# A lower bound from separate bonds, with squares for the couplings between them: one C–N σ bond and one N–H σ bond of N-methylacetamide with its N–H9 bond stretched to 2.60 Å

N-methylacetamide (C₃H₇NO, SMILES CNC(C)=O, with its heavy atoms numbered from the left), with its N–H9 bond stretched from 1.01 to 2.60 Å. Bond lengths in Å: C1–N 1.44. We keep 4 electrons in 4 atom-centred combinations of RHF/6-31G orbitals, and freeze the other 36. They are 1 = sp(C1→N), 2 = sp(N→C1), 3 = p(N→H9), 4 = s(H9). Only the Coulomb integrals (pp|qq) and the larger exchange integrals (pq|pq) are kept, and the mean field of the others is included in h.

H = Σ h_pq E_pq + ½ Σ (pq|rs) (E_pq E_rs − δ_qr E_ps), where E_pq = a†_p↑ a_q↑ + a†_p↓ a_q↓. It is defined by these rounded integrals, in units of 5 millihartree, with h_pq = h_qp and (pq|rs) = (qp|rs) = (rs|pq). Any others are zero.
h11 = −301, h22 = −450, h33 = −379, h44 = −224, h12 = −95, h13 = 20, h14 = −2, h23 = −19, h24 = −1, h34 = −13
(11|11) = 149, (11|22) = 102, (11|33) = 74, (11|44) = 34, (22|22) = 192, (22|33) = 135, (22|44) = 42, (33|33) = 140, (33|44) = 48, (44|44) = 119
(23|23) = 15

Proved bounds are rounded outwards, the gaps between them come from the printed numbers, and a number after “at most” is rounded up. Means, estimates and other approximate numbers below are rounded one at a time, so a list of them can miss its exact total in the last digit, and one that shows as zero may just be small. The bounds and gains that are used to compare choices come from unrounded coefficients, so a proof with rounded ones can differ from them. Choices that are combined are tuned again together, so their gains do not simply add.

The aim is to bound the lowest energy E of 4 electrons from below, while solving nothing larger than two orbitals. Write E12 for E_pq with p = 1 and q = 2, n1 = E11, T12 = E12 + E21, d1 = n1 (n1 − 1)/2 for double occupation, and |X|² = X†X.

An exchange integral K = (pq|pq) contributes −½ K n_p n_q − 2K S_p·S_q + K P_pq to H, where S_p is the spin in orbital p and P_pq = (E_pq² + E_qp²)/2 moves a pair. Between fragments, count its first term as part of the Coulomb repulsion.

## Choosing the fragments

Keep together pairs of orbitals that form bonds in the Hartree–Fock state, and give each fragment the number of electrons that it has there, rounded:
A: orbitals 1 and 2, joined by h12 = −95, with two electrons
B: orbitals 3 and 4, joined by h34 = −13, with two electrons
Solving each bond in the mean field of the rest gives occupations near m = (0.8, 1.2, 1, 1). The potential that these put on each orbital from the other fragments is (108, 169.5, 212.2, 77.6). Measure each fragment's excess of electrons Q, and each bond's dipole D, from them:
QA = n1 + n2 − 2, QB = n3 + n4 − 2
DA = (n1 − n2)/2 + 0.2, DB = (n3 − n4)/2

Then, with the mean field's double counting as the constant,
H = −289.8 + HA + HB + W + 20 T13 − 2 T14 − 19 T23 − T24 − 30 S2·S3 + 15 P23
HA = −193 n1 − 280.5 n2 + 149 d1 + 192 d2 + 102 n1 n2 − 95 T12
HB = −166.8 n3 − 146.4 n4 + 140 d3 + 119 d4 + 48 n3 n4 − 13 T34
W = 69.375 QA QB + 62.75 QA DB − 30.75 QB DA − 45.5 DA DB

## A trial state

Each bond's lowest singlet comes from a 3 × 3 matrix. With the electrons created in the order of their orbitals, up before down, the fragments' states are close to
φA = 28|20⟩ + 45|↑↓⟩ − 45|↓↑⟩ + 50|02⟩, with ⟨HA⟩ ≈ −538.14 and ⟨DA²⟩ ≈ 0.39
φB = 16|20⟩ + 50|↑↓⟩ − 50|↓↑⟩ + 13|02⟩, with ⟨HB⟩ ≈ −272.87 and ⟨DB²⟩ ≈ 0.08
From the unrounded means, their product Φ has an energy of about −1100.78. Mixing in a little of what the couplings do to it, in amounts that are tuned numerically with the whole of H, gives
ψ = (1 + 0.1 DA DB − 0.12 E13 + 0.17 E23) Φ
and summing exactly over its determinants shows that E ≤ −1106.33.

## A first bound

Each T lies between −2 and 2, so the hops between fragments contribute at least −84. Each P_pq − 2 S_p·S_q is at least −1, as its two parts act on different occupations, so the exchange contributes at least −15. W has only cross terms, and since 2xy ≥ −x² − y², it becomes a sum of squares once enough of each Q² and D² is added. What is added is subtracted from that fragment's Hamiltonian. The amounts are tuned numerically. A Q² costs nothing so long as the fragment still prefers its own number of electrons, but a D² costs its mean value, so the tuning keeps those small.

Completing squares exactly, with the last Q eliminated, confirms that
W + 109.7 QA² + 46.1 QB² + 24.5 DA² + 48.4 DB² ≥ 0.
Subtract from each fragment's Hamiltonian all the terms that were added for it to complete squares, and also μQ, with μ = −46, which changes nothing as the Q add up to zero. Its lowest levels with each number of electrons, rounded down, are then these.

| fragment | 0 | 1 | 2 | 3 | 4 |
| --- | --- | --- | --- | --- | --- |
| A | −531.78 | −502.20 | −548.25 | −503.13 | −545.78 |
| B | −276.40 | −277.33 | −279.96 | −269.51 | −267.80 |

Adding the lowest of each gives E ≥ −289.8 − 84 − 15 − 548.25 − 279.96 = −1217.01.

The lower bound is at most 110.68 below the upper bound. Evaluating each nonnegative part in ψ shows where that slack lies.

| part | slack |
| --- | --- |
| the bound on the hops | 73.58 |
| the bound on the exchange | 15.03 |
| the quadratic form | 15.84 |
| fragment A, above its lowest level | 2.26 |
| fragment B, above its lowest level | 3.95 |
| rounding of the total and of the rows above | 0.02 |

## What to improve

The couplings lower the energy from Φ to ψ by only about 5.55, as they act at second order, while this bound pays for them at first order. The cure is to use squares whose large part gives zero on Φ.

For the hops, it may help to use each bond's bonding and antibonding orbitals, which are nearly full and nearly empty unless the bond is stretched. Name them after the bond, with a star for antibonding. Before normalizing, simple ones are
A = (3, 4) and A* = (4, −3) on orbitals 1 and 2, with ⟨nA*⟩ ≈ 0.02 in φA
B = (1, 1) and B* = (1, −1) on orbitals 3 and 4, with ⟨nB*⟩ ≈ 0.47 in φB
Between the normalized orbitals, the hops are
−(26/√50) T(A, B) − (6/√50) T(A, B*) + (132/√50) T(A*, B) + (142/√50) T(A*, B*)

With the best coefficients, better squares would gain this much (computed, not proved).

| better squares for | gain |
| --- | --- |
| the hops as they stand | 22.43 |
| the hops in terms of bonding and antibonding orbitals | 59.66 |
| the exchange | 11.04 |
| the dipoles | 14.92 |

Combined with the exchange and the dipoles, the two ways of treating the hops would gain about 47.63 and 78.36 in all, when tuned together. Treat the hops in terms of bonding and antibonding orbitals, the exchange and the dipoles.

Besides rounding, two things can make a proof fall short: its tuning leaves safety margins, and it doesn't split a coupling between two fragments if either unrounded part would be under a fifth of it.

## Squares for the hops that Pauli's principle blocks

A hop τ T between two nearly full orbitals p and q can hardly act. Summing over spin, |α a_p† − τ a_q†|²/α = τ T_pq + α (2 − n_p) + (τ²/α)(2 − n_q), in which both new terms nearly vanish on Φ. Between two nearly empty orbitals, use |α a_p + τ a_q|²/α in the same way. With α tuned, and rounding up,
−(26/√50) T(A, B) + 8.9(2 − nA) + 1.52(2 − nB) ≥ 0
(142/√50) T(A*, B*) + 41.8 nA* + 9.65 nB* ≥ 0

Bond B doesn't fit that premise well: 2 − nB and nB* both have a mean of about 0.47 in Φ, so its terms don't nearly vanish, and its squares, though still valid, can leave more slack.

## Squares for the charge transfer

Let [Q > 0] and [Q < 0] project on too many and too few electrons in the fragment of orbital p. Removing an electron from p either starts from Q > 0 or ends at Q < 0, so, summing over spin,
|α a_p [Q > 0] + τ a_q|²/α + |α′ a_p† [Q < 0] − τ a_q†|²/α′ = τ T_pq + α n_p [Q > 0] + (τ²/α) n_q + α′ (2 − n_p) [Q < 0] + (τ²/α′)(2 − n_q).
The terms with α and α′ act only on ionized fragments, whose levels have room to come down. A hop's coefficient can be split into a part τ for each of its ends, to use the room in both fragments. With tuned values, and rounding up,
−(6/√50) T(A, B*) + 2.1 nB* [QB > 0] + 0.35 nA + 0.72(2 − nB*) [QB < 0] + (2 − nA) ≥ 0
(132/√50) T(A*, B) + 34.4 nA* [QA > 0] + 10.14 nB + 36.4(2 − nA*) [QA < 0] + 9.58(2 − nB) ≥ 0

## Squares for the exchange

The spin S_p of one orbital in a bond turns the bond's singlet into its triplet. So does the anti-Hermitian spin current S_pq − S_qp, where S_pq = ½ a_p† σ a_q with σ the Pauli matrices. A combination Y of the two annihilates the singlet if, apart from its sign, the current's coefficient is the covalent amplitude divided by the sum of the ionic ones. Rounding that gives
Y2 = S2 + 0.58(S12 − S21)

For a spin S_r in another fragment, summing over components, |α Y_p + ½ τ S_r|²/α = τ S_p·S_r + α |Y_p|² + (τ²/4α) S_r², and α can grow until an excited level of p's fragment comes down to its ground state. With tuned values, and rounding up,
−30 S2·S3 + 29.9|Y2|² + 7.53 S3² ≥ 0

Removing a pair from orbital p, with b_p = a_p↓ a_p↑, either starts from Q > 0 in its fragment or ends at Q < −1. With brackets for the projectors on these, and e_p = 1 − n_p + d_p for an empty orbital, the squares |α b_p [Q > 0] + τ b_q|²/α + |α′ b_p† [Q < −1] + τ b_q†|²/α′ give, after rounding up,
15 P23 + 22.1 d2 [QA > 0] + 10.19 d3 + 127 e2 [QA < −1] + 1.78 e3 ≥ 0

## Squares for the dispersion

Give half of each product of two dipoles to each of its bonds. The terms of W with a dipole are then Σ D V, where the fields are
VA = −30.75 QB − 22.75 DB
VB = 62.75 QA − 22.75 DA
D doesn't vanish on a bond's state φ, but the anti-Hermitian current E_pq − E_qp excites φ in nearly the same way. So R = D + y (E_pq − E_qp) nearly annihilates it, when y minimizes the length of Rφ:
RA = DA − 0.41(E12 − E21), with ⟨|RA|²⟩ ≈ 0.003 in φA
RB = DB − 0.14(E34 − E43), with ⟨|RB|²⟩ ≈ 0.001 in φB
The current drops out of the cross term of the square w |R + V/2w|² = w |R|² + D V + V²/4w, because it commutes with V. That replaces D V by −V²/4w, a polarization energy, and subtracts w |R|² from the bond's Hamiltonian. So w can grow until that brings one of the bond's other levels down to φ. Tuning all the coefficients together gives w = 65.6 for A and w = 56.7 for B. What is left of W is its terms with two Q, which we call W′.

## The improved bound

Completing squares exactly, with the last Q eliminated, confirms that
W′ − VA²/262.4 − VB²/226.8 + 56.1 QA² + 41.7 QB² + 9 DA² + 7.1 DB² ≥ 0.
Subtract from each fragment's Hamiltonian all the terms that were added for it to complete squares, and also μQ, with μ = −46, which changes nothing as the Q add up to zero. Its lowest levels with each number of electrons, rounded down, are then these.

| fragment | 0 | 1 | 2 | 3 | 4 |
| --- | --- | --- | --- | --- | --- |
| A | −538.99 | −541.93 | −543.49 | −542.85 | −508.59 |
| B | −284.22 | −304.84 | −306.21 | −305.73 | −304.17 |

Adding the lowest of each gives E ≥ −289.8 − 543.49 − 306.21 = −1139.5.

The lower bound is at most 33.17 below the upper bound. Evaluating each nonnegative part in ψ shows where that slack lies.

| part | slack |
| --- | --- |
| the squares for T(A, B) | 0.86 |
| the squares for T(A, B*) | 0.75 |
| the squares for T(A*, B) | 13.54 |
| the squares for T(A*, B*) | 4.06 |
| the squares for S2·S3 | 5.17 |
| the squares for P23 | 1.13 |
| the square with RA | 0.58 |
| the square with RB | 0.92 |
| the quadratic form | 3.28 |
| fragment A, above its lowest level | 0.27 |
| fragment B, above its lowest level | 2.61 |

## Result

So −1139.50 ≤ E ≤ −1106.33 is proved for this Hamiltonian. The window is 33.17 wide (about 166 millihartree). Diagonalizing in floating point gives E ≈ −1106.81, which isn't part of the proof.